Raising a lower bound a few operators at a time: 8 electrons in 7 orbitals of NF²⁺ at 1.70 Å

NF²⁺, with its nuclei 1.70 Å apart along z. We keep 8 electrons in 7 atom-centred combinations of RHF/cc-pVDZ orbitals, and freeze the other 6. They are 1 = s(F), 2 = sp(N→F), 3 = p(F→N), 4 = px(F), 5 = py(F), 6 = px(N), 7 = py(N).

Let a_p and b_p remove an up and a down electron from orbital p, and E_pq = a_p†a_q + b_p†b_q. Then H = Σ h_pq E_pq + ½ Σ (pq|rs) (E_pq E_rs − δ_qr E_ps) is defined by these rounded integrals, with h_pq = h_qp and (pq|rs) = (qp|rs) = (rs|pq). Any others are set to zero. That can drop small repulsion integrals, apart from their mean field, which we add to h. With that and the rounding, this H is only a model of the active space. Energies are in millihartree.
h11 = −7490, h22 = −4394, h33 = −6763, h44 = −6746, h55 = −6746, h66 = −3796, h77 = −3796, h12 = −170, h13 = −257, h23 = −119, h46 = 11, h57 = 11
(11|11) = 943, (11|22) = 359, (11|33) = 911, (11|44) = 923, (11|55) = 923, (11|66) = 292, (11|77) = 292, (22|22) = 865, (22|33) = 389, (22|44) = 356, (22|55) = 356, (22|66) = 693, (22|77) = 693, (33|33) = 962, (33|44) = 872, (33|55) = 872, (33|66) = 309, (33|77) = 309, (44|44) = 977, (44|55) = 879, (44|66) = 293, (44|77) = 291, (55|55) = 977, (55|66) = 291, (55|77) = 293, (66|66) = 734, (66|77) = 659, (77|77) = 734
(12|12) = 4, (13|13) = 180, (14|14) = 187, (15|15) = 187, (23|23) = 8, (26|26) = 49, (27|27) = 49, (34|34) = 50, (35|35) = 50, (45|45) = 49, (67|67) = 37
(11|12) = 13, (11|13) = −9, (11|23) = −18, (11|46) = −10, (11|57) = −10, (22|12) = −27, (22|13) = 68, (22|23) = 17, (33|12) = 14, (33|13) = 32, (33|23) = −13, (33|46) = −8, (33|57) = −8, (44|12) = 10, (44|13) = 16, (44|23) = −15, (44|46) = −11, (44|57) = −9, (55|12) = 10, (55|13) = 16, (55|23) = −15, (55|46) = −9, (55|57) = −11, (66|12) = −24, (66|13) = 45, (66|23) = 4, (66|46) = −2, (66|57) = −2, (77|12) = −24, (77|13) = 45, (77|23) = 4, (77|46) = −2, (77|57) = −2
(12|13) = −9, (13|23) = 17, (13|46) = 4, (13|57) = 4, (14|16) = −4, (14|24) = 3, (14|26) = 8, (14|34) = 13, (14|36) = 4, (15|17) = −4, (15|25) = 3, (15|27) = 8, (15|35) = 13, (15|37) = 4, (16|26) = −3, (17|27) = −3, (23|46) = 2, (23|57) = 2, (24|26) = 3, (25|27) = 3, (26|34) = 4, (27|35) = 4

E₀ is the lowest energy of this finite-basis H for 8 electrons with total spin 0. ⟨H⟩ is linear in the moments γ_pq = ⟨E_pq⟩ and Γ(pq|rs) = ⟨E_pq E_rs⟩ − δ_qr γ_ps, the spin-free one- and two-electron reduced density matrices (RDMs). As H is real, we can take the state to be real, with γ_pq = γ_qp and Γ(pq|rs) = Γ(rs|pq) = Γ(qp|sr). Minimizing ⟨H⟩ over all values of the moments that meet a chosen set of necessary conditions is a semidefinite program, and gives a lower bound (the variational 2-RDM method, or bootstrap).

Our operators are the excitations E_pq, the triplet excitations M_pq = √6 b_p†a_q, the singlet pairs S_pq = b_q a_p + b_p a_q, the triplet pairs T_pq = √6 a_q a_p, the hole pairs S† and T†, and c_p = √2 a_p and c†. The square roots only clear fractions. Averaging a state over all directions of its spin leaves γ and Γ unchanged, so we always do so, for trial states too. Then γ and Γ determine the averages of our operators' products. Normal ordering gives
⟨E_pq†E_rs⟩ = δ_pr γ_qs + Γ(qp|rs)
⟨M_pq†M_rs⟩ = 3δ_pr γ_qs − Γ(qp|rs) − 2Γ(qs|rp)
⟨S_pq†S_rs⟩ = Γ(pr|qs) + Γ(ps|qr)
For holes, add 2δ_pq w_rs + 2δ_rs w_pq − δ_ps w_rq − δ_rq w_ps to each Γ(pq|rs), where w = δ − γ.

The N-representability conditions that we impose are:
- Sum rules, two for the number of electrons and one for the total spin: Σ γ_pp = 8, Σ_r Γ(pq|rr) = 7γ_pq and Σ_r Γ(pr|rq) = −2γ_pq.
- Box bounds: 0 ≤ γ_pp ≤ 2, 0 ≤ Γ(pp|qq) ≤ 4, and any other γ is within ±1 and Γ within ±2.
- ⟨A†A⟩ ≥ 0 for each single operator A above.
- The square O†O has ⟨O†O⟩ ≥ 0 for every real combination O of the operators in a chosen basis, so that their moment matrix ⟨A†B⟩ is positive semidefinite. It has a block for each type of operator, and the constant 1 counts as type E. Complete blocks give the P (S, T), Q (S†, T†) and G (E, M) conditions.

This H is small enough to diagonalize, so we do that first. To make a trial state, we take the main kets of the exact lowest state, and optimize and round their amplitudes. This trial state, which we don't normalize, gives an upper bound. In its kets, pq creates the singlet pair a_p†b_q† + a_q†b_p†, and pp creates a_p†b_p†.
ψ = 50|11 23 44 57⟩ + 50|11 23 46 55⟩ + 45|11 22 44 55⟩ + 43|11 23 44 55⟩ + 37|11 33 44 57⟩ + 37|11 33 46 55⟩ + 16|11 33 44 55⟩ + 14|11 22 44 57⟩ + 14|11 22 46 55⟩ + 14|11 33 46 57⟩ + 11|11 26 34 55⟩ + 11|11 27 35 44⟩ + 6|11 33 44 77⟩ + 6|11 33 55 66⟩ + 5|11 23 46 57⟩ − 4|13 22 44 57⟩ − 4|13 22 46 55⟩ − 4|22 33 44 55⟩ + 3|11 23 44 77⟩ + 3|11 23 55 66⟩ + 3|11 33 45 67⟩ − 3|11 44 55 66⟩ − 3|11 44 55 77⟩ − 3|13 22 44 55⟩ + 2|12 33 44 57⟩ + 2|12 33 46 55⟩ + |11 24 37 56⟩ + |12 33 46 57⟩
Its energy is U ≈ −33075.823. The orbitals hold 1.99, 0.88, 1.12, 1.58, 1.58, 0.42 and 0.42 electrons, each rounded separately. By the gap we mean U minus the lower bound, and by a gain or loss a rise or fall of the lower bound. We also solve with complete blocks beforehand, and use that bound and E₀ to judge our progress and decide when to stop.

We start with the operators that come nearest to annihilating ψ, those whose ⟨A†A⟩ in ψ is under 0.2 times its average over all states with this number and spin:
Block E: E12, E13, E14, E15, E16, E17, E47, E56
Block M: M11, M12, M13, M14, M15, M16, M17, M46, M47, M56, M57
Block S: S26, S27, S66, S67, S77
Block S†: S11†, S12†, S13†, S14†, S15†, S16†, S17†, S34†, S35†, S44†, S45†, S55†
Block T: T23, T46, T57, T67
Block T†: T12†, T13†, T14†, T15†, T16†, T17†, T23†, T45†, T46†, T57†
Block c†: c1†
The bound is then −37833.

At each step we look for single operators or small groups that would rule out the current minimizer, and shortlist them, mainly by cheap estimates that use ψ. We try each candidate by solving again, and keep the one that raises the bound most per operator. Those that we show or work through are picked afterwards: the winner, and a sample that favours large gains and violations. Choices are made before rounding, and ties or very near ties are broken arbitrarily. Gains, losses and computed bounds follow from the rounded gaps, so a very small gain or loss shows as zero. Moments, matrix entries, weights and other diagnostics are each rounded from unrounded values, so they can disagree in the last digits, or show as zero when small. Numbers are computed in floating point unless they are called proved. Proved bounds are rounded outwards, and the windows between them come from the printed numbers. By the minimizer we mean the optimal moments, taken near their analytic centre if they aren't unique.

In tables, O combines the new operators, and perhaps some already in the basis, so that its square has a negative average at the minimizer.

Steps 1 to 5, showing only what we keep:
step | gap | add | O | ⟨O†O⟩ | in ψ | gain
1 | 4757 | S33† | S11† + S33† | −8.0 | 0.33 | 732
2 | 4025 | M22 | M22 + 0.8 M12 − 0.8 M46 | −16 | 1.7 | 207
3 | 3818 | E66 | E12 − 0.8 E66 | −2.6 | 0.22 | 197
4 | 3621 | E77 | E12 − 0.8 E77 | −2.6 | 0.22 | 249
5 | 3372 | 1 | E12 + E13 − 1 | −3.0 | 1.0 | 960

The dual solution is a certificate: it writes ⟨H⟩ as the bound plus nonnegative terms, such as weighted squares. A term's slack is its value in ψ, so the slacks add up to the gap and show where the bound, or ψ, falls short. In a tight certificate, an operator's square can therefore have a large weight only if the operator nearly annihilates ψ. A certificate's split into squares isn't unique, so squares that we quote in different places can come from different splits.

Step 6. The gap is 2412. We try 31 candidates, and show 10.
Terms with most slack, taking at most one from each block: the square of E66 + E77 + 0.23 E12 − 1.76 + … with weight 365 has 379; the square of S22† with weight 239 has 206.
(a) The minimizer has γ66 = 0.82 (0.42 in ψ), Γ(22|66) = 0 (0.32 in ψ), γ22 = 1.18 (0.88 in ψ), Γ(22|22) = 0.37 and Γ(66|66) = 0. For O = E66 + 0.9 E22 − 1.4,
⟨O†O⟩ = [γ66 + Γ(66|66)] + 0.81[γ22 + Γ(22|22)] + 1.96 + 1.8Γ(22|66) − 2.8γ66 − 2.52γ22 = 0.82 + 1.26 + 1.96 + 0.00 − 2.30 − 2.97 = −1.23, against 0.43 in ψ.
Adding E22 would constrain Γ(22|66) and Γ(22|77), whose box-bound terms have slack 59 + 59 = 118. It gains 1067.
(b) The minimizer has Γ(13|32) = −2 (−0.14 in ψ; coefficient 34 in ⟨H⟩). For A = M12 and B = M33,
⟨A†A⟩ = 3γ22 − 2Γ(11|22) − Γ(12|21) = 0.01
⟨A†B⟩ = −Γ(12|33) − 2Γ(13|32) = 4.69, ⟨B†B⟩ = 3γ33 − 3Γ(33|33) = 2.11
So O = A − 0.8B has ⟨O†O⟩ = −6.1, against 1.1 in ψ.
Adding M33 would constrain Γ(13|32), Γ(33|46) and Γ(33|57), whose box-bound terms have slack 67 + 17 + 17 = 101. It gains 64.
Gains from other candidates: E72 → 41; M23 → 90; M32 → 119; M62 → 37; S22 → 188; S23† → 142; S23†, S46† and S57† → 330; S23† and S57† → 235.
We keep E22, which counts the electrons in sp(N→F).

Step 7. The gap is 1345. We try 30 candidates, and show 7.
Slack in each block or other part of the certificate, leaving out any that rounds to zero: box bounds 1082, single operators 34, E 182, M 11, S 2, S† 32, T 1, T† 1.
Terms with most slack: the square of E22 + 0.83 E66 + 0.83 E77 − 1.71 + … with weight 484 has 135; 49(2 + Γ(26|26)) has 98; 49(2 + Γ(27|27)) has 98.
The off-diagonal moments that lower the minimizer's energy most, relative to ψ, are γ13 = 0.27 (−0.05 in ψ; coefficient −514 in ⟨H⟩), Γ(13|31) = −1.73 (−1.11 in ψ; coefficient 180 in ⟨H⟩) and Γ(26|26) = −2 (−0.01 in ψ; coefficient 49 in ⟨H⟩).
The minimizer has Γ(12|13) = 2 (0.01 in ψ; coefficient −18 in ⟨H⟩), γ11 = 1.90, γ22 = 1.09, γ33 = 1.83, Γ(11|11) = 1.90, Γ(22|33) = 1.94 and Γ(23|32) = −1.02. For O = S11† − S23†,
⟨O†O⟩ = [4 − 4γ11 + 2Γ(11|11)] + [2 − γ22 − γ33 + Γ(22|33) + Γ(23|32)] − 4Γ(12|13) = 0.20 + 0.00 − 8.00 = −7.80, against 1.3 in ψ.
Adding S23† would constrain Γ(13|32), Γ(23|33) and Γ(12|13), whose box-bound terms have slack 67 + 51 + 36 = 154. It gains 152.
Other candidates:
add | O | ⟨O†O⟩ | in ψ | gain
E23 | E13 + 0.8 E23 | −2.6 | 0.92 | 206
E32 | E32 + 0.7 E22 | −2.1 | 2.5 | 243
E72 | E15 + 0.8 E72 | −2.7 | 0.41 | 41
M32 | M32 − M46 | −12 | 0.9 | 90
M33 | M12 − M33 | −10 | 1.7 | 84
S22 | S66 + 0.9 S22 | −6.8 | 0.30 | 193
We keep E32, which moves an electron from sp(N→F) to p(F→N).

Step 8. The gap is 1102. We try 30 candidates, and show 12.
(a) The minimizer has Γ(26|43) = −2 (−0.29 in ψ; coefficient 8 in ⟨H⟩), Γ(23|46) = −2 (0.69 in ψ; coefficient 4 in ⟨H⟩), γ22 = 0.97, γ66 = 0.40, Γ(22|33) = 1.08, Γ(23|32) = 0.10, Γ(44|66) = 0.36 and Γ(46|64) = 0.24. For O = M32 − M46,
⟨O†O⟩ = [3γ22 − 2Γ(22|33) − Γ(23|32)] + [3γ66 − 2Γ(44|66) − Γ(46|64)] + 2[Γ(23|46) + 2Γ(26|43)] = 0.65 + 0.24 − 12.00 = −11.11, against 0.9 in ψ.
Adding M32 would constrain Γ(26|43), Γ(27|53), Γ(23|46) and Γ(23|57), whose box-bound terms have slack 14 + 14 + 11 + 11 = 50. It gains 93.
(b) The minimizer has Γ(13|32) = −2 (−0.14 in ψ; coefficient 34 in ⟨H⟩), Γ(12|33) = −1.52 (0.10 in ψ; coefficient 28 in ⟨H⟩), γ33 = 1.30, Γ(11|22) = 1.90, Γ(12|21) = −0.93 and Γ(33|33) = 0.61. For O = M12 − 0.8 M33,
⟨O†O⟩ = [3γ22 − 2Γ(11|22) − Γ(12|21)] + 0.64[3γ33 − 3Γ(33|33)] + 1.6[Γ(12|33) + 2Γ(13|32)] = 0.04 + 1.32 − 8.83 = −7.47, against 1.1 in ψ.
Adding M33 would constrain Γ(13|32), Γ(33|46) and Γ(33|57), whose box-bound terms have slack 67 + 17 + 17 = 101. It gains 66.
(c) The minimizer has Γ(23|23) = −2 (0.19 in ψ; coefficient 8 in ⟨H⟩), Γ(22|23) = 1.05 (0.30 in ψ; coefficient 34 in ⟨H⟩), γ23 = 1 and Γ(22|22) = 0.08. For O = E23 − 0.9 E22 + 0.9 E32,
⟨O†O⟩ = [γ33 + Γ(23|32)] + 0.81[γ22 + Γ(22|22)] + 0.81[γ22 + Γ(23|32)] − 1.8[γ23 + Γ(22|23)] + 1.8Γ(23|23) − 1.62Γ(22|23) = 1.40 + 0.85 + 0.87 − 3.69 − 3.60 − 1.70 = −5.87, against 1.7 in ψ.
Adding E23 would constrain Γ(13|32), γ23 and Γ(23|23), whose box-bound terms have slack 67 + 53 + 17 = 137. It gains 200.
Gains from other candidates: E26 and E62 → 164; E27 → 38; E31 → 75; M21 → 45; M42 → 31; M53 and M72 → 65; M72 → 41; S22 → 195; S46† → 79.
We keep E23, which moves an electron from p(F→N) to sp(N→F).

Step 9. The gap is 902. We try 29 candidates, and show 10.
(a) The minimizer has Γ(26|43) = −2 (−0.29 in ψ; coefficient 8 in ⟨H⟩), Γ(23|46) = −2 (0.69 in ψ; coefficient 4 in ⟨H⟩), γ22 = 0.91, γ66 = 0.46, Γ(22|33) = 0.88, Γ(23|32) = 0.88, Γ(44|66) = 0.48 and Γ(46|64) = 0.41. For O = M32 − M46,
⟨O†O⟩ = [3γ22 − 2Γ(22|33) − Γ(23|32)] + [3γ66 − 2Γ(44|66) − Γ(46|64)] + 2[Γ(23|46) + 2Γ(26|43)] = 0.09 + 0.01 − 12.00 = −11.90, against 0.9 in ψ.
Adding M32 would constrain Γ(26|43), Γ(27|53), Γ(23|46) and Γ(23|57), whose box-bound terms have slack 14 + 14 + 11 + 11 = 50. It gains 59.
(b) The minimizer has Γ(26|26) = −2 (−0.01 in ψ; coefficient 49 in ⟨H⟩), Γ(22|22) = 0.13 and Γ(66|66) = 0. For O = S22 + S66,
⟨O†O⟩ = 2Γ(22|22) + 2Γ(66|66) + 4Γ(26|26) = 0.26 + 0.00 − 8.00 = −7.74, against 0.37 in ψ.
Adding S22 would constrain Γ(26|26) and Γ(27|27), whose box-bound terms have slack 98 + 98 = 196. It gains 195.
(c) The minimizer has Γ(17|27) = 2 (0.00 in ψ; coefficient −6 in ⟨H⟩), Γ(27|27) = −2 (−0.01 in ψ; coefficient 49 in ⟨H⟩), Γ(17|72) = 1.68 (−0.01 in ψ; coefficient −6 in ⟨H⟩), γ77 = 0.46, Γ(17|71) = −0.39 and Γ(27|72) = −0.39. For O = E17 − E27 − E72,
⟨O†O⟩ = [γ77 + Γ(17|71)] + [γ77 + Γ(27|72)] + [γ22 + Γ(27|72)] − 2Γ(17|72) − 2Γ(17|27) + 2Γ(27|27) = 0.07 + 0.07 + 0.52 − 3.36 − 4.00 − 4.00 = −10.70, against 0.8 in ψ.
Adding E27 and E72 would constrain Γ(27|27), Γ(15|27) and Γ(17|27), whose box-bound terms have slack 98 + 31 + 12 = 141. They gain 158, and separately they gain 30 and 43.
Gains from other candidates: E24 → 24; E31 → 37; E42 → 28; E52 → 28; M62 → 41; M72 → 41; S46† → 79.
We keep S22, which takes a singlet pair from sp(N→F). The new certificate has S22 in the square of S66 + S77 + 0.38 S22, with weight 32, and its cross terms with S22 supply all of the coefficient 49 of Γ(26|26) in ⟨H⟩.

Step 10. The gap is 707. We try 31 candidates, and show 7.
Terms with most slack: the square of E22 + 0.84 E66 + 0.84 E77 − 1.49 + … with weight 379 has 40; 18(2 − Γ(12|13)) has 36.
(a) The minimizer has Γ(26|43) = −2 (−0.29 in ψ; coefficient 8 in ⟨H⟩), Γ(23|46) = −2 (0.69 in ψ; coefficient 4 in ⟨H⟩), γ22 = 0.91, γ66 = 0.46, Γ(22|33) = 0.89, Γ(23|32) = 0.89, Γ(44|66) = 0.48 and Γ(46|64) = 0.40. For O = M32 − M46,
⟨O†O⟩ = [3γ22 − 2Γ(22|33) − Γ(23|32)] + [3γ66 − 2Γ(44|66) − Γ(46|64)] + 2[Γ(23|46) + 2Γ(26|43)] = 0.06 + 0.02 − 12.00 = −11.92, against 0.9 in ψ.
Adding M32 would constrain Γ(26|43), Γ(27|53), Γ(23|46) and Γ(23|57), whose box-bound terms have slack 14 + 14 + 11 + 11 = 50. It gains 59.
(b) The minimizer has Γ(14|26) = −2 (0.00 in ψ; coefficient 16 in ⟨H⟩) and Γ(14|36) = −2 (0.00 in ψ; coefficient 8 in ⟨H⟩). For A = S46†, B = S12† and C = S13†,
⟨A†A⟩ = 2 − γ44 − γ66 + Γ(44|66) + Γ(46|64) = 0.86
⟨A†B⟩ = Γ(14|26) + Γ(16|24) = −4, ⟨B†B⟩ = 2 − γ11 − γ22 + Γ(11|22) + Γ(12|21) = 0.01
⟨A†C⟩ = Γ(14|36) + Γ(16|34) = −4, ⟨B†C⟩ = −γ23 + Γ(11|23) + Γ(12|31) = 0.00, ⟨C†C⟩ = 2 − γ11 − γ33 + Γ(11|33) + Γ(13|31) = 0.00
So O = A + 0.8B + 0.8C has ⟨O†O⟩ = −12, against 0.8 in ψ.
Adding S46† would constrain Γ(14|26), Γ(44|46), Γ(14|16), Γ(14|36) and γ46, whose box-bound terms have slack 31 + 28 + 16 + 16 + 2 = 93. It gains 78.
Gains from other candidates: E31 → 37; M42 → 30; M53 and M72 → 66; S12 → 24; S23†, S46† and S57† → 224.
We keep S46†, which puts a singlet pair into px(F) and px(N). The new certificate has S46† in the square of S44† − 0.89 S12† + 0.44 S11† − 0.31 S46† + …, with weight 14, and its cross terms with S46† supply all of the coefficient −8 of Γ(14|16) in ⟨H⟩.

Step 11. The gap is 629. We try 30 candidates, and show 7.
Off the diagonal, the energy is lowered most by Γ(15|51) = −1.95 (−1.58 in ψ; coefficient 187 in ⟨H⟩), γ12 = 0.19 (0.08 in ψ; coefficient −340 in ⟨H⟩), Γ(12|13) = 2 (0.01 in ψ; coefficient −18 in ⟨H⟩) and Γ(55|57) = 2 (0.46 in ψ; coefficient −22 in ⟨H⟩).
add | O | ⟨O†O⟩ | in ψ | gain
E24 | E14 + 0.8 E24 | −2.7 | 0.52 | 24
E31 | E12 − 0.8 E31 | −2.6 | 0.55 | 37
E57 | E12 − E57 | −3.8 | 0.75 | 73
M32 | M32 − M46 | −12 | 0.9 | 61
M53 | M17 − M53 | −12 | 0.9 | 16
M72 | M15 − 0.8 M72 | −7.8 | 1.5 | 41
S57† | S13† + S57† | −7.9 | 0.81 | 82
We keep S57†, which puts a singlet pair into py(F) and py(N).

Step 12. The gap is 547. We try 30 candidates, and show 8.
Slack by part: box bounds 426, single operators 7, E 64, M 8, S 5, S† 34, T 2, T† 1.
add | O | ⟨O†O⟩ | in ψ | gain
E21 | E13 − 0.8 E21 | −2.5 | 0.71 | 58
E46 | E12 − 0.9 E46 | −3.1 | 0.60 | 60
E57 | E12 − 0.9 E57 | −3.1 | 0.60 | 60
M27 | M15 + 0.9 M27 | −4.5 | 0.62 | 28
M32 | M32 − M46 | −12 | 0.9 | 60
M35, M72 | M17 + M72 − 0.8 M35 | −24 | 3.6 | 27
S23† | S23† − 0.8 S11† + 0.7 S57† | −10 | 1.7 | 64
T24† | T16† − 0.9 T24† | −4.9 | 0.47 | 15
We keep S23†, which puts a singlet pair into sp(N→F) and p(F→N).

Step 13. The gap is 483. We try 30 candidates, and show 12.
(a) The minimizer has Γ(26|43) = −2 (−0.29 in ψ; coefficient 8 in ⟨H⟩), Γ(23|46) = −2 (0.69 in ψ; coefficient 4 in ⟨H⟩), γ22 = 0.95, γ66 = 0.44, Γ(22|33) = 0.94, Γ(23|32) = 0.94, Γ(44|66) = 0.49 and Γ(46|64) = 0.33. For O = M32 − M46,
⟨O†O⟩ = [3γ22 − 2Γ(22|33) − Γ(23|32)] + [3γ66 − 2Γ(44|66) − Γ(46|64)] + 2[Γ(23|46) + 2Γ(26|43)] = 0.03 + 0.01 − 12.00 = −11.96, against 0.9 in ψ.
Adding M32 would constrain Γ(26|43), Γ(27|53), Γ(23|46) and Γ(23|57), whose box-bound terms have slack 14 + 14 + 11 + 11 = 50. It gains 62.
(b) The minimizer has Γ(17|27) = 2 (0.00 in ψ; coefficient −6 in ⟨H⟩), γ11 = 1.94, γ77 = 0.44, Γ(11|22) = 1.79, Γ(12|21) = −0.89 and Γ(77|77) = 0.01. For O = S12† − 0.8 S77†,
⟨O†O⟩ = [2 − γ11 − γ22 + Γ(11|22) + Γ(12|21)] + 0.64[4 − 4γ77 + 2Γ(77|77)] − 3.2Γ(17|27) = 0.01 + 1.45 − 6.40 = −4.94, against 1.5 in ψ.
Adding S77† would constrain Γ(17|27) and γ57, whose box-bound terms have slack 12 + 12 = 24. It gains 11.
(c) The minimizer has Γ(12|12) = −2 (0.00 in ψ; coefficient 4 in ⟨H⟩) and Γ(24|26) = −2 (0.00 in ψ; coefficient 6 in ⟨H⟩). For A = S22†, B = S11† and C = S46†,
⟨A†A⟩ = 4 − 4γ22 + 2Γ(22|22) = 0.64
⟨A†B⟩ = 2Γ(12|12) = −4, ⟨B†B⟩ = 4 − 4γ11 + 2Γ(11|11) = 0.11
⟨A†C⟩ = 2Γ(24|26) = −4, ⟨B†C⟩ = 2Γ(14|16) = −0.20, ⟨C†C⟩ = 2 − γ44 − γ66 + Γ(44|66) + Γ(46|64) = 0.79
So O = A + 0.8B + 0.7C has ⟨O†O⟩ = −11, against 1.2 in ψ.
Adding S22† would constrain Γ(24|26), Γ(25|27) and Γ(12|12), whose box-bound terms have slack 12 + 12 + 8 = 32. It gains 52.
Gains from other candidates: E24 → 23; E25 → 23; E27, E35 and E52 → 56; E46 → 61; E57 → 61; E75 → 46; M24, M26 and M34 → 50; M72 → 11; S12 → 24.
We keep M32, which moves an electron from sp(N→F) to p(F→N) and flips its spin. The new certificate has M32 in the square of M11 + 0.78 M32 + 0.72 M12 − 0.07 M46 + …, with weight 36, and its cross terms with M32 supply all of the coefficient 8 of Γ(26|43) in ⟨H⟩.

Step 14. The gap is 421. We try 29 candidates, and show 10.
Off the diagonal, the energy is lowered most by γ12 = 0.20 (0.08 in ψ; coefficient −340 in ⟨H⟩), Γ(33|46) = 2 (0.57 in ψ; coefficient −16 in ⟨H⟩), Γ(33|57) = 2 (0.57 in ψ; coefficient −16 in ⟨H⟩) and Γ(44|57) = 2 (0.87 in ψ; coefficient −18 in ⟨H⟩).
add | O | ⟨O†O⟩ | in ψ | gain
E25 | E15 + 0.8 E25 | −2.6 | 0.52 | 24
E27 | E17 − E27 | −3.3 | 0.20 | 31
E33, E64, E75 | E32 − E33 + 0.8 E64 + 0.8 E75 | −10 | 2.9 | 98
E46 | E12 − 0.8 E46 | −2.6 | 0.47 | 45
E57 | E12 − 0.8 E57 | −2.6 | 0.47 | 45
M26 | M14 + 0.9 M26 | −4.4 | 0.62 | 30
M27, M52 | M52 − 0.9 M27 | −10 | 1.1 | 41
M66 | M12 + 0.8 M66 | −4.6 | 0.80 | 16
S12 | S66 − 0.9 S12 | −6.5 | 0.72 | 25
S22† | S22† + 0.8 S11† + 0.7 S46† | −11 | 1.2 | 53
We keep S22†, which puts a singlet pair into sp(N→F). To see why S22† and S23† go together, note that S22†|11 33 44 57⟩ = −S23†|11 23 44 57⟩. These kets have amplitudes 37 and 50 in ψ, so they cancel in S22† + 0.74 S23†. Its square averages to 0.091 in ψ, against 0.86 for S22† alone. The new certificate has S22† in the square of S13† − 0.75 S22† − 0.56 S12† − 0.42 S23† − 0.06 S57† + …, with weight 32, and its cross terms with S22† supply all of the coefficient 6 of Γ(25|27) in ⟨H⟩.

Step 15. The gap is 368. We try 29 candidates, and show 11.
Slack by part: box bounds 271, single operators 7, E 41, M 9, S 6, S† 30, T 2, T† 2.
(a) The minimizer has Γ(12|64) = 2 (0.03 in ψ; coefficient 0 in ⟨H⟩), γ22 = 0.88, γ66 = 0.46, Γ(12|21) = −0.84 and Γ(46|64) = 0.38. For O = E12 − 0.8 E46,
⟨O†O⟩ = [γ22 + Γ(12|21)] + 0.64[γ66 + Γ(46|64)] − 1.6Γ(12|64) = 0.04 + 0.54 − 3.20 = −2.62, against 0.47 in ψ.
Adding E46 would constrain Γ(12|64), Γ(23|64), γ46 and Γ(22|46), whose box-bound terms have slack 16 + 9 + 9 + 2 = 36. It gains 44.
(b) The minimizer has Γ(16|26) = 2 (0.00 in ψ; coefficient −6 in ⟨H⟩), Γ(11|22) = 1.70 and Γ(66|66) = 0.00. For O = S66 − 0.9 S12,
⟨O†O⟩ = 2Γ(66|66) + 0.81[Γ(11|22) + Γ(12|21)] − 3.6Γ(16|26) = 0.00 + 0.70 − 7.20 = −6.50, against 0.72 in ψ.
Adding S12 would constrain Γ(16|26) and Γ(17|27), whose box-bound terms have slack 12 + 12 = 24. It gains 24.
Gains from other candidates: E24 → 23; E57 → 44; E64 → 37; M24 and M26 → 34; M26 → 31; M44 → 11; M72 → 11; M77 → 19; T24† → 15.
We keep E46, which moves an electron from px(N) to px(F).

Steps 16 to 28, showing only what we keep:
step | gap | add | O | ⟨O†O⟩ | in ψ | gain
16 | 324 | E57 | E12 − E57 | −3.9 | 0.75 | 64
17 | 259.9 | E64 | E13 + 0.6 E64 | −1.7 | 0.66 | 39.6
18 | 220.3 | E75 | E13 + 0.6 E75 | −1.6 | 0.66 | 41.6
19 | 178.7 | S12 | S66 − 0.9 S12 | −6.5 | 0.72 | 24.4
20 | 154.3 | E24 | E14 + 0.8 E24 | −2.6 | 0.52 | 23.4
21 | 130.9 | E25 | E15 + 0.8 E25 | −2.7 | 0.52 | 23.5
22 | 107.4 | E33 | E32 − 0.9 E33 − 0.8 E46 | −2.0 | 0.65 | 20.4
23 | 87.0 | E21 | E13 + 0.64 E22 + 0.44 E33 − 0.1 E21 − 0.1 E46 − 0.9 | −0.013 | 0.019 | 10.0
24 | 77.0 | M33 | M22 + M33 | −0.23 | 0.21 | 5.7
25 | 71.3 | E44 | E46 − 0.8 E57 − 0.6 E44 + 0.7 | −0.22 | 0.054 | 2.6
26 | 68.7 | S66† | S44† + 0.5 S46† + 0.5 S66† | −0.62 | 0.31 | 3.3
27 | 65.4 | S77† | S55† + 0.5 S57† + 0.5 S77† | −0.72 | 0.31 | 4.0
28 | 61.4 | M21 | M11 + 0.1 M21 | −0.023 | 0.0046 | 1.7

Step 29. The gap is 59.7. We try 49 candidates, and show 7.
Terms with most slack: the square of E77 + E66 + 0.92 E22 − 1.68 + … with weight 370 has 14; the square of M22 + 0.75 M11 + 0.67 M33 + 0.66 M12 + … with weight 32 has 6.
Off the diagonal, the energy is lowered most by γ12 = 0.100 (0.079 in ψ; coefficient −340 in ⟨H⟩), Γ(27|72) = −0.31 (−0.24 in ψ; coefficient 49 in ⟨H⟩), Γ(26|62) = −0.31 (−0.24 in ψ; coefficient 49 in ⟨H⟩) and Γ(13|22) = −0.095 (−0.071 in ψ; coefficient 136 in ⟨H⟩).
Gains from some candidates: E26 and E34 → 0.6; E26, E43 and E62 → 1.3; M36 and M42 → 0.4; M66 → 0.0; S23, S33, S46 and S57 → 4.7; S37† → 0.6; T47† → 0.0.
A larger group can help where its members can't. So when progress is slow, we may also add many of a block's operators at once, and repeatedly drop those that the certificate needs least. Of the groups along the way that are small enough for one step (never over 14) and keep over 15% of the gain that the pruning starts with, we take the one that gains most per operator. Blocks that are hardly violated or lack fewer than four operators are left out. A dash means that the operators added gain too little to be worth pruning, or that pruning left no such group.
block | lowest eigenvalue if complete | missing operators | gain from all | group left by pruning | its gain | per operator
E | −0.69 | 27 | 8.9 | E26, E27, E34, E35, E36, E37, E55, E62, E72 | 6.3 | 0.70
M | −1.6 | 34 | 18.4 | M23, M44, M55 | 4.4 | 1.5
S | −1.3 | 21 | 7.0 | S23, S33 | 2.6 | 1.3
S† | −0.24 | 9 | 4.2 | S36†, S37† | 1.9 | 1.0
T | −0.45 | 17 | 0.0 | – | – | –
T† | −0.44 | 11 | 0.7 | – | – | –
We keep M23, M44 and M55.

Step 30. The gap is 55.3. We try 48 candidates, and show 5.
Gains from some candidates: E43 and E62 → 0.8; M36 and M42 → 0.3; M37 and M52 → 0.3; S23 and S57 → 1.2; T47 → 1.0.
We again try pruning whole blocks.
block | lowest eigenvalue if complete | missing operators | gain from all | group left by pruning | its gain | per operator
E | −0.62 | 27 | 13.3 | E26, E27, E34, E35, E36, E37, E62, E72 | 8.7 | 1.1
M | −1.5 | 31 | 14.0 | M24, M25, M26, M27, M36, M37, M64, M66, M67, M74, M75, M76, M77 | 9.1 | 0.70
S | −1.2 | 21 | 9.3 | S24, S25, S34, S35, S36, S37 | 3.9 | 0.65
S† | −0.29 | 9 | 6.2 | S24†, S25† | 2.7 | 1.4
T | −0.37 | 17 | 2.3 | – | – | –
T† | −0.36 | 11 | 2.7 | T26†, T56† | 0.9 | 0.45
We keep S24† and S25†.

Step 31. The gap is 52.6. We try 48 candidates, and show 6.
Gains from some candidates: M36 and M42 → 0.5; M37 and M52 → 0.5; S23, S44 and S46 → 1.9; S25 → 0.7; T47† → 1.4; T56† → 1.5.
We again try pruning whole blocks.
block | lowest eigenvalue if complete | missing operators | gain from all | group left by pruning | its gain | per operator
E | −0.64 | 27 | 16.4 | E26, E27, E36, E37 | 6.9 | 1.7
M | −1.4 | 31 | 13.6 | M25, M35, M37, M64, M66, M67, M74, M76, M77 | 8.0 | 0.89
S | −1.1 | 21 | 8.1 | S24, S25, S34, S35 | 3.0 | 0.75
S† | −0.21 | 7 | 3.5 | – | – | –
T | −0.40 | 17 | 7.0 | T26, T27, T34, T35, T36, T37, T47, T56 | 6.7 | 0.84
T† | −0.40 | 11 | 7.1 | T24†, T25†, T26†, T27†, T34†, T35†, T47†, T56† | 6.7 | 0.84
We keep E26, E27, E36 and E37.

At steps 25 and 28 we also tried adding many operators at once and pruning them, but got no better small group. With 37 operators added, the bound is −33121.5 and the gap is 45.7. We stop here to keep the program small.

Gains from completing one block: E → 9.5; M → 9.7; S → 7.1; S† → 3.4; T → 3.0; T† → 3.2.
Completing every block, which gives all of P, Q and G, would leave a gap of 24.43. Adding the T1 and T2 conditions as well, ⟨O†O + OO†⟩ ≥ 0 for every cubic O, would leave 12.72.

To see which of the first 18 choices still matter, we take each out of the final basis in turn:
operators | gain when added | loss if removed now
S33† | 732 | 557
M22 | 207 | 4.9
E66 | 197 | 991
E77 | 249 | 1060
1 | 960 | 300
E22 | 1067 | 861
E32 | 243 | 104.6
E23 | 200 | 34.0
S22 | 195 | 46.5
S46† | 78 | 92.1
S57† | 82 | 92.1
S23† | 64 | 33.0
M32 | 62 | 26.8
S22† | 53 | 27.8
E46 | 44 | 32.0
E57 | 64 | 31.7
E64 | 39.6 | 30.2
E75 | 41.6 | 30.2

The sum-of-squares certificate for the conditions that we chose, rounded to rational numbers and verified in exact arithmetic, proves E₀ ≥ −33121.5. These are some of its main squares:
weight | operator | slack
478 | E22 + 0.92 E66 + 0.92 E77 − 1.88 + … | 11.1
113 | E33 − 0.39 E32 + 0.31 E23 − 1.16 + … | 4.0
41 | S12† + 0.41 S23† + 0.34 S22† + 0.29 S33† + … | 0.8
36 | E44 − 0.54 E46 + 0.36 E57 − 1.59 + … | 1.9
13 | M33 − 0.87 M32 − 0.54 M12 + 0.32 M23 + … | 2.6
10 | S33† + 0.84 S23† + 0.6 S22† − 0.04 S57† + … | 0.6
The operator E32 − 0.9 E33 takes an electron from the antibonding combination of sp(N→F) and p(F→N), φ2 − 0.9φ3 (where φ_p is orbital p), which holds only 0.19 electrons. So its square averages to only 0.42 in ψ, against 1.5 for E32 alone.
The operator S23† + 0.9 S22† puts an electron into the bonding combination of p(F→N) and sp(N→F), φ3 + 0.9φ2, which already holds 1.81 electrons. So its square averages to only 0.20 in ψ, against 1.3 for S23† alone.
Since M12 puts an electron into the nearly full s(F), it nearly annihilates ψ, and its square averages to only 0.018 there.

With the trial state, we have proved −33121.5 ≤ E₀ ≤ −33075.8, a window of 45.7. Our earlier diagonalization gave E₀ ≈ −33078.9, so the lower bound is off by 42.6 and the upper by 3.1.